Moment hierarchy for the spin-1/2 XXZ model in a field on a bond-depleted body-centred cubic lattice, J = (1, 1, 1), Δ = −0.25, h = 1.5

Spins 1/2 with Pauli matrices X, Y, Z sit on an infinite body-centred cubic lattice with 1/4 of its bonds removed. Its 3D cell has four sites (A, B1, B2, C), and B1(0,1,0) is B1 shifted by (0,1,0) cells. Each cell's twelve bonds form three symmetry classes:
class 1, J₁ = 1: A–B1, A–B1(0,1,0), A–B2, A–B2(1,1,1) (making sheets)
class 2, J₂ = 1: A–B1(0,0,−1), A–B1(1,1,0), A–B2(1,0,0), A–B2(1,1,0) (making sheets)
class 3, J₃ = 1: B1–C, B1–C(1,1,1), B2–C, B2–C(0,1,0) (making sheets)
H = Σ J (XᵢXⱼ + YᵢYⱼ + Δ ZᵢZⱼ) − h Σ Zᵢ counts each bond once, with Δ = −0.25 and h = 1.5. Bound the ground-state energy per site, e.

Bounds and proved ranges are rounded outwards (lower ends down, upper ends up), and the levels in the term-by-term sum down. Gaps and percentages come from the printed numbers.

Let t₁, t₂, t₃ be the means of ⟨XX + YY⟩ over each class, z₁, z₂, z₃ those of ⟨ZZ⟩ over each class and m(A), m(B), m(C) those of ⟨Z⟩ over each letter's sites. Then e = t₁ + t₂ + t₃ − 0.25 z₁ − 0.25 z₂ − 0.25 z₃ − 0.375 m(A) − 0.75 m(B) − 0.375 m(C). Averaged over spin rotations about z, a bond has ⟨XX⟩ = ⟨YY⟩ = t/2. Let each bond take the field 0.1875 |J| from an A site, 0.25 |J| from a B site and 0.375 |J| from a C site. One bond splits into blocks with ZZ = −1 and 1, with levels 0.25 ± √(2² + 0.0625²), −0.6875, 0.1875 in classes 1 and 2; 0.25 ± √4.015625, −0.875, 0.375 in class 3. Term by term, e ≥ −2 × 1.751 − 1.754 = −5.2560.

Any state bounds e from above. These repeat a unit along the given cell vectors, perhaps with commuting or disjoint gates on top, so that interval arithmetic can evaluate them on the infinite lattice.
optimized unit | repeated by | e ≤
four unentangled spins | (1,0,0) (0,1,0) (0,0,1) | −3.2601
four spins with 12 commuting gates exp(−iθSᶻSᶻ), one a bond, in local axes | (1,0,0) (0,1,0) (0,0,1) | −3.3234
one 16-site cluster | (1,2,1) (1,1,2) (1,0,−1) | −3.2987
one 16-site cluster joined by three 4-site and two 2-site gates | (1,1,1) (1,1,−1) (1,−1,−1) | −3.3183

The matrix ⟨P†Q⟩ over any list of operators is positive semidefinite in every state. A ground state averaged over symmetries keeps its energy, so entries can be equated under translations and 8 point operations, and many vanish or coincide by spin symmetries and time reversal. Optimizing over the remaining entries, or moments, is a semidefinite program, whose dual certificate is verified in interval arithmetic. Lists are centred on A, B1 and C, with 1 included, and reach is the sum of an operator's sites' distances from the centre, in bonds. For example, with A, B1, B1(0,0,−1), B2 as sites 0 to 3, the matrix's real part includes
P \ Q | X₀ | X₁ | X₂ | iZ₀Y₂ | iZ₀Y₃
X₀ | 1 | (1/2)t₁ | (1/2)t₂ | (1/2)t₂ | (1/2)t₁
X₁ | (1/2)t₁ | 1 | ⟨X₁X₂⟩ | 0 | 0
X₂ | (1/2)t₂ | ⟨X₁X₂⟩ | 1 | −z₂ | 0
iZ₀Y₂ | (1/2)t₂ | 0 | −z₂ | 1 | ⟨Y₂Y₃⟩
iZ₀Y₃ | (1/2)t₁ | 0 | 0 | ⟨Y₂Y₃⟩ | 1

rung | operators added (how many at each centre) | moments | e ≥ | relative gap to −3.3234 | seconds
1 | X, Y, Z to reach 1 (27+21+15); H's own bond strings to reach 1 (24+18+12) | 72 | −3.5749 | 7.6% | <0.1
2 | X, Y, Z to reach 2 (90+87+54); H's own bond strings to reach 3 (144+120+72) | 1244 | −3.5738 | 7.5% | 1
3 | other Pauli strings on bonds to reach 1 (48+36+24) | 1368 | −3.4523 | 3.9% | 2
4 | X, Y, Z to reach 3 (234+219+174); other Pauli strings on bonds to reach 3 (288+240+144) | 3353 | −3.3955 | 2.2% | 17

Starting from rung 3's −3.4523, each group of operators is either dropped or extended by one shell, and the extensions' gains were used to choose rung 4:
operators | e ≥ if dropped | next reach (how many) | moments | e ≥ if extended
X, Y, Z | −3.5955 | 3 (234+219+174) | 2114 | −3.4121
H's own bond strings | −3.4642 | not run | – | –
other Pauli strings on bonds | −3.5738 | 3 (288+240+144) | 2477 | −3.4084
Dropping X, Y, Z costs most, 0.1432 or 111% of that rung's gap. Of the extensions that were run, that of other Pauli strings on bonds gains most, 0.0439 or 34% of that rung's gap.

Rung 4 raises the −5.2560 found by hand to −3.3955, with a separate certificate that isn't printed. So −3.3955 ≤ e ≤ −3.3234, which is 0.0633 to 0.1354 below the unentangled state's −3.2601. Diagonalizing 16 sites with periods (1,2,1) (1,0,1) (1,0,−1) gives an uncertified −3.4183, which the lower bound rules out for the infinite lattice. Minimizing and maximizing a mean under rung 3 and e ≤ −3.3234 bounds it too.
symmetry-averaged mean | rung 4, uncertified | best trial state | proved range
t₁ | −0.984 | −0.949 | −1.159 to −0.745
t₂ | −0.983 | −0.949 | −1.159 to −0.746
t₃ | −0.962 | −0.910 | not run
z₁ | −0.013 | 0.028 | not run
z₂ | −0.010 | 0.028 | not run
z₃ | 0.008 | 0.066 | not run
m(A) | 0.242 | 0.255 | not run
m(B) | 0.300 | 0.312 | not run
m(C) | 0.411 | 0.416 | −0.108 to 0.799
XX on A–C (2 steps) | 0.444 | not run | 0.241 to 0.597
XX on A–C(1,1,0) (2 steps) | 0.456 | not run | 0.211 to 0.650
XX on A–B1(1,0,0) (3 steps) | −0.460 | not run | −0.665 to −0.198
XX on A–B1(−1,0,0) (3 steps) | −0.459 | not run | not run
XX on A–C(0,1,1) (4 steps) | 0.441 | not run | not run

At other values of h, rung 3 and a state with commuting gates, its repeating unit and angles chosen afresh for each row, give these bounds, beside some of the rung's uncertified means:
h | e ≥ | e ≤ | relative gap | m(A) | m(B) | m(C) | XX on A–C
0 | −3.2244 | −3.0807 | 4.7% | 0.00 | 0.00 | 0.00 | 0.52
0.5 | −3.2500 | −3.1076 | 4.6% | 0.07 | 0.10 | 0.14 | 0.51
1 | −3.3259 | −3.1885 | 4.3% | 0.15 | 0.19 | 0.27 | 0.50
2 | −3.6304 | −3.5121 | 3.4% | 0.32 | 0.40 | 0.52 | 0.43
2.5 | −3.8603 | −3.7546 | 2.8% | 0.41 | 0.50 | 0.63 | 0.37
3.5 | −4.4723 | −4.3990 | 1.7% | 0.62 | 0.70 | 0.82 | 0.24